Weighted cluster bounds for the t–J model on the hyperkagome lattice at n = 2/3

Spin-½ electrons move on an infinite three-dimensional lattice with sites A, B, C, D, E and F in each cell, and the operators c are projected so that no site is doubly occupied. Each cell's bonds, with the far end's cell offset in brackets, are A–B, A–C, A–D, B–C, B–E, C–F, D–B(1,0,0), D–E(1,0,0), E–C(0,1,0), E–F(0,1,0), F–A(0,0,1), F–D(0,0,1). Each site has four bonds.

  H = Σ_bonds [−t T_ij + J(S_i·S_j − (1/4) n_i n_j)],

with T_ij = Σ_σ (c†_iσ c_jσ + h.c.), n_i = n_i↑ + n_i↓ and S_i the spin at i. Here t = −1 and J = 0.4. There are n = 2/3 electrons per site, or 4 per cell, and e is the ground-state energy per site. How well do clusters of 2 to 10 sites bound e from below?

Bounds are rounded outwards (lower ones down, upper ones up). Unless stated otherwise, gaps and percentages come from the printed numbers.

Single bonds. First write H as a sum of two-site operators h.
  12 per cell: h = T_12 + 0.4 S_1·S_2 − 0.1 n_1 n_2. With N = 0 to 2 electrons the lowest levels are 0, −1 and −0.4.
A bond holds N = 4/3 on average, and the cheapest mixture has N = 1 and 2, with weights 2/3 and 1/3, so e ≥ 2 × [2/3 × (−1) + 1/3 × (−0.4)] = −1.6000.

Upper bounds come from trial states. Uncorrelated sites, filled at random, have energy −4/45. A Fermi sea with one fixed spin direction on each site (a net spin of 0.33 per site) gives e ≤ −0.8461. Separate rods holding 19/24 of the bonds, in matrix-product states of bond dimension 50, give e ≤ −0.7950. A gap is the distance from a lower bound to −0.8461, relative to the energy −4/45 + 0.8461 ≈ 0.7572 gained over the uncorrelated sites.

Anderson's clusters. Averaging a ground state over the lattice's symmetries keeps its energy and gives equivalent terms equal means. All sites are equivalent. So if a cluster operator h has the same total coefficient, for each type of term, as one cell of H − μ Σ n_i, then 6e − 4μ = ⟨h⟩, which is at least the lowest level λ of h over all sectors of particle number and Sᶻ. Each bound has its own best μ, and a cluster's means refer to a mixture of the lowest states of h with the right density. The table gives the lower bound on e when each total is shared equally, and when the shares are optimized. Sites are named by position, so B100 is site B of cell (1,0,0).
row | sites | shape | bonds | largest sector | equal weights | optimized | gap | seconds
(a) | A000 B000 C000 | triangle | 3 | 6 | −1.3334 | −1.3334 | 64% | <0.1
(b) | A000 B000 C000 D000 | triangle, one dangling site | 4 | 12 | −1.2169 | −1.1009 | 34% | <0.1
(c) | D000 A100 B100 C100 E100 | two triangles | 6 | 30 | −1.1197 | −1.0237 | 23% | <0.1
(d) | A000 D000 B100 E100 C110 F110 | two triangles, one dangling site | 7 | 90 | −1.1609 | −1.0139 | 22% | 0.5
(e) | D010 E100 A110 B110 C110 E110 F110 | three triangles | 9 | 210 | −1.0892 | −0.9978 | 20% | 0.4
(f) | A000 D000 A100 B100 C100 E100 C110 F110 | three triangles, one dangling site | 10 | 560 | −1.1128 | −0.9902 | 19% | 0.8
(g) | D011 E101 F110 A111 B111 C111 D111 E111 F111 | four triangles | 12 | 1680 | −1.1148 | −0.9791 | 18% | 1
(h) | A000 D000 B100 E100 A110 B110 C110 F110 A111 D111 | four triangles, one dangling site | 13 | 4200 | −1.0982 | −0.9772 | 17% | 7
With equal weights (d), (f), (g) and (h) each lose to some smaller cluster. Optimized, (c) with 5 sites beats every equal-weight row.

Number the sites as listed, from 1. Row (b) has bonds 12 13 14 23. Its optimized weights, at μ = 0.21, round to
  h = 6.62(T_12 + T_13)/2 + 3.25 T_14 + 2.13 T_23 + 3.99(S_1·S_2 + S_1·S_3)/2 − 1.06 S_1·S_4 + 1.87 S_2·S_3 − 0.42(n_1 n_2 + n_1 n_3)/2 + 1.32 n_1 n_4 − 2.1 n_2 n_3 − 3.68 n_1 + 4.27(n_2 + n_3)/2 − 1.85 n_4.
With 0, 1, 2, … electrons the lowest levels are about 0.00, −7.441, −7.445, −7.447, −4.25. The proved minimum gives e ≥ [−7.4470 + 0.21 × 4]/6 ≥ −1.1012. A separate certificate, not shown, has less rounded coefficients, and its own minimum over all particle numbers gives −1.1009.

Row (c) has bonds 13 15 23 24 34 35. Its optimized weights, at μ = 0.34, round to
  h = 10.02(T_13 + T_23 + T_34 + T_35)/4 + 1.98(T_15 + T_24)/2 + 2.98(S_1·S_3 + S_2·S_3 + S_3·S_4 + S_3·S_5)/4 + 1.82(S_1·S_5 + S_2·S_4)/2 + 2.02(n_1 n_3 + n_2 n_3 + n_3 n_4 + n_3 n_5)/4 − 3.22(n_1 n_5 + n_2 n_4)/2 + 2.73(n_1 + n_2 + n_4 + n_5)/4 − 4.77 n_3.
The levels are about 0.00, −7.505, −7.485, −7.501, −7.508, −4.61. The proved minimum gives e ≥ [−7.5085 + 0.34 × 4]/6 ≥ −1.0248. A separate certificate with less rounded coefficients gives −1.0237.

Row (d) has bonds 12 23 24 34 45 46 56. Its optimized weights, at μ = 0.38, round to
  h = 0.51 T_12 + 1.34 T_23 + 2.74 T_24 + 2.43 T_34 + 4.21(T_45 + T_46)/2 + 0.77 T_56 − 0.26 S_1·S_2 + 0.99 S_2·S_3 + 0.87 S_2·S_4 + 1.08 S_3·S_4 + 1.29(S_4·S_5 + S_4·S_6)/2 + 0.83 S_5·S_6 + 0.07 n_1 n_2 − 1.87 n_2 n_3 + 0.09 n_2 n_4 − 0.09 n_3 n_4 + 1.87(n_4 n_5 + n_4 n_6)/2 − 1.27 n_5 n_6 − 0.26 n_1 + 0.6 n_2 + 1.35 n_3 − 4.25 n_4 + 0.28(n_5 + n_6)/2.
The levels are about 0.00, −6.87, −7.598, −7.602, −7.605, −7.608, −4.99. The proved minimum gives e ≥ [−7.6076 + 0.38 × 4]/6 = −1.0146. A separate certificate with less rounded coefficients gives −1.0139.

Row (g) has bonds 15 18 26 29 34 37 45 46 47 56 58 69. In its certificate, at μ = 0.64, h is the sum over rows of the coefficient times the average of the operators.
operators | equal share | mean at equal shares (uncertified) | optimized coefficient, rounded
T_ij, total 12:
  T_15, T_26, T_34, T_47, T_58, T_69 | 1/2 | −0.60 | 5.33
  T_18, T_29, T_37 | 1/4 | −0.67 | 1
  T_45, T_46, T_56 | 1/4 | −0.25 | 5.67
S_i·S_j, total 4.8:
  S_1·S_5, S_2·S_6, S_3·S_4, S_4·S_7, S_5·S_8, S_6·S_9 | 1/2 | 0.06 | 2.47
  S_1·S_8, S_2·S_9, S_3·S_7 | 1/4 | 0.08 | 1.02
  S_4·S_5, S_4·S_6, S_5·S_6 | 1/4 | −0.10 | 1.31
n_i n_j, total −1.2:
  n_1 n_5, n_2 n_6, n_3 n_4, n_4 n_7, n_5 n_8, n_6 n_9 | 1/2 | 0.35 | 1.91
  n_1 n_8, n_2 n_9, n_3 n_7 | 1/4 | 0.33 | −2.18
  n_4 n_5, n_4 n_6, n_5 n_6 | 1/4 | 0.43 | −0.93
n_i, total −3.84:
  n_1, n_2, n_3, n_7, n_8, n_9 | 2/3 | 0.67 | 0.79
  n_4, n_5, n_6 | 1/3 | 0.67 | −4.63
The levels are about 0.00, −3.80, −7.78, −8.15, −8.37, −8.435, −8.435, −8.435, −8.432, −6.20. The proved minimum gives e ≥ [−8.4354 + 0.64 × 4]/6 ≥ −0.9793. A separate certificate with less rounded coefficients gives −0.9791. Equal weights let ⟨T_45⟩ exceed ⟨T_18⟩ by 0.42, and the optimum brings both to about −0.44.

Reweighting (g) gains 0.1357, or 51% of its gap at equal weights. By the unrounded bounds of separate runs, reweighting only T_ij gives 70% of that gain, only S_i·S_j gives 26%, only n_i n_j gives 13% and only n_i gives under 1%. Reweighting all but T_ij gives 82%, all but S_i·S_j gives 99%, all but n_i n_j gives 91% and all but n_i gives 99%.

The gap 0.1330 of (g) splits among the terms of H by the difference of their uncertified means:
term | coefficient per site | mean in the bound | in the best trial state | part of the gap
T_ij | 2 | −0.445 | −0.423 | 0.044
S_i·S_j | 0.8 | −0.014 | 0.100 | 0.091
n_i n_j | −0.2 | 0.391 | 0.400 | −0.002

Result: −0.9772 ≤ e ≤ −0.8461, a gap of 17%. The lower bound comes from row (h), by a separate certificate that is not shown.